Glauber dynamics of a soft Widom–Rowlinson mixture on the three-leg tube

Every site of the three-leg tube (each site has 2 leg bonds and 2 rung bonds) has a particle A or B, or none (0). A configuration's weight has a factor 1/2 per leg bond that joins A to B, 0 per rung bond that joins A to B and 1/2 per particle. At rate 1 each site is redrawn given the rest. Bound the generator's least nonzero decay rate Δ, for all large periodic systems whose length is a multiple of 6 cells.

All bounds and ranges are rounded outwards (lower limits down, upper ones up). The percentage width comes from the printed bounds.

Dobrushin's bound. A one-site difference between two coupled copies heals at rate 1. It spreads to a neighbour no faster than its influence, the total variation by which it changes that neighbour's law. So Δ ≥ 1 − Σ influence. Throughout, outside neighbours are treated as independent, even if shared or adjacent, which only adds cases. A site's law, as one neighbour (the partner) changes, with one row for each value of its odds, up to symmetry:
other neighbours | odds A:0:B without the partner | odds if the partner is A, 0, B | influence
leg bond:
leg A, rung AB | 0:1:0 | 0:1:0, 0:1:0, 0:1:0 | 0
leg 0, rung 00 | 1:2:1 | 2:4:1, 1:2:1, 1:4:2 | 1/7
leg A, rung AA | 1:2:0 | 1:2:0, 1:2:0, 1:4:0 | 2/15
leg A, rung 0B | 0:4:1 | 0:8:1, 0:4:1, 0:4:1 | 4/45
leg A, rung 00 | 2:4:1 | 4:8:1, 2:4:1, 1:4:1 | 11/78
rung bond:
leg A0, rung B | 0:4:1 | 0:1:0, 0:4:1, 0:4:1 | 1/5
leg AB, rung 0 | 1:4:1 | 1:4:0, 1:4:1, 0:4:1 | 1/5
leg 00, rung 0 | 1:2:1 | 1:2:0, 1:2:1, 0:2:1 | 1/3
leg AA, rung A | 1:2:0 | 1:2:0, 1:2:0, 0:1:0 | 1/3
leg A0, rung 0 | 2:4:1 | 1:2:0, 2:4:1, 0:4:1 | 1/3
leg AA, rung B | 0:8:1 | 0:1:0, 0:8:1, 0:8:1 | 1/9
leg AA, rung 0 | 4:8:1 | 1:2:0, 4:8:1, 0:8:1 | 1/3
Here 1 − (2·1/7 + 2·1/3) gives Δ ≥ 1/21.

Pairs. Minus the generator is a sum H of projectors hₓ = 1 − (conditional average over site x), which commute unless adjacent, so H² ≥ H + Σ{h,h′} over bonds. Also {h,h′} ≥ −c(h + h′), with c the two sites' maximal correlation given the rest. The largest distinct values:
bond | their odds without each other | joint weights | c²
leg | 1:2:1, 1:2:1 | [[2,4,1], [4,8,4], [1,4,2]] | 1/49
rung | 1:2:0, 0:2:1 | [[0,1,0], [0,2,1], [0,0,0]] | 1²/(1·3·3·1) = 1/9
So the largest c on each bond equals the largest influence, and this gains nothing on Dobrushin.

The coefficient of h may depend on the other sites, which h leaves alone. An exact check shows {h,h′} + ah + a′h′ ≥ 0 with these a, listed by the site's odds without its partner, for partner A, 0, B (a dash where h vanishes):
leg bond: 1:2:0 → 0.075, 0.039, 0.451; 2:4:1 → 0.118, 0.105, 0.232; 1:2:1 → 0.168, 0.126, 0.168; 1:4:0 → −0.048, 0.065, 0.433; 1:4:2 → 0.232, 0.105, 0.118; 0:4:1 → 0.433, 0.065, −0.048; 0:2:1 → 0.451, 0.039, 0.075
rung bond: 1:2:0 → 0.341, 0.334, –; 4:8:1 → 0.371, 0.309, −0.157; 2:4:1 → 0.407, 0.29, 0.134; 1:4:0 → 0.169, 0.205, –; 1:4:1 → 0.246, 0.195, 0.246; 1:2:1 → 0.443, 0.301, 0.443; 1:4:2 → 0.134, 0.29, 0.407; 1:8:0 → −0.006, 0.145, –; 1:8:4 → −0.157, 0.309, 0.371; 0:8:1 → –, 0.145, −0.006; 0:4:1 → –, 0.205, 0.169; 0:2:1 → –, 0.334, 0.341
Over its bonds, a site's a add up, in some of the tightest cases, to 0.075 + 0.039 + 0.334 + 0.407 = 0.855 amid leg A0, rung A0; 0.105 + 0.168 + 2·0.29 = 0.853 amid leg A0, rung 00; 2·0.039 + 0.334 + 0.443 = 0.855 amid leg 00, rung A0; 2·0.126 + 2·0.301 = 0.854 amid leg 00, rung 00; 2·0.039 + 0.443 + 0.334 = 0.855 amid leg 00, rung 0B; 0.105 + 0.168 + 2·0.29 = 0.853 amid leg 0B, rung 00; 0.039 + 0.075 + 0.407 + 0.334 = 0.855 amid leg 0B, rung 0B. The largest possible sum is 0.855, so Δ ≥ 0.145.

Clusters. A semidefinite program shares the products in H² among the bonds and the connected sets of k sites, so that each set's Σb{h,h′} + Σah is ≥ 0 for every boundary. Then Δ ≥ 1 − Σa, summed over the sets that contain a site.
k | shapes | boundary cases | Δ ≥ (each a constant) | Δ ≥ (each a depends on the neighbours) | unknowns in the latter | seconds
2 | 2 | 113 | 0.0476 | 0.147 | 51 | 0.1
3 | 3 | 984 | 0.218 | 0.291 | 228 | 5
Without the positive products of non-neighbours, k = 3 gives 0.281.

Upper bound. Δ ≤ ⟨H²⟩/⟨H⟩ for any test function. Take Σεₓuₓ, with u = 1, 0, −1 on A, 0, B and ε of one sign. With dₓ = hₓuₓ, the ratio is 1 + 2Σ_bonds Re(ε*ε′)⟨dd′⟩/Σ_sites |ε|²⟨d²⟩. Each average lies between its extremes over all boundary conditions of a surrounding patch:
patch | ⟨d²⟩ | ⟨dd′⟩ leg | ⟨dd′⟩ rung | Δ ≤
8 sites (0.03 s) | 0.282 to 0.318 | −0.0315 to −0.0225 | −0.0742 to −0.058 | 0.494
10 sites (0.07 s) | 0.29 to 0.301 | −0.0282 to −0.0234 | −0.065 to −0.0606 | 0.442
12 sites (0.2 s) | 0.292 to 0.298 | −0.0255 to −0.0244 | −0.0637 to −0.0608 | 0.429
Per cell, the last is 1 + (−6·0.0244 − 6·0.0608)/(3·0.298). So 0.291 ≤ Δ ≤ 0.429, a width of 32% of the upper bound.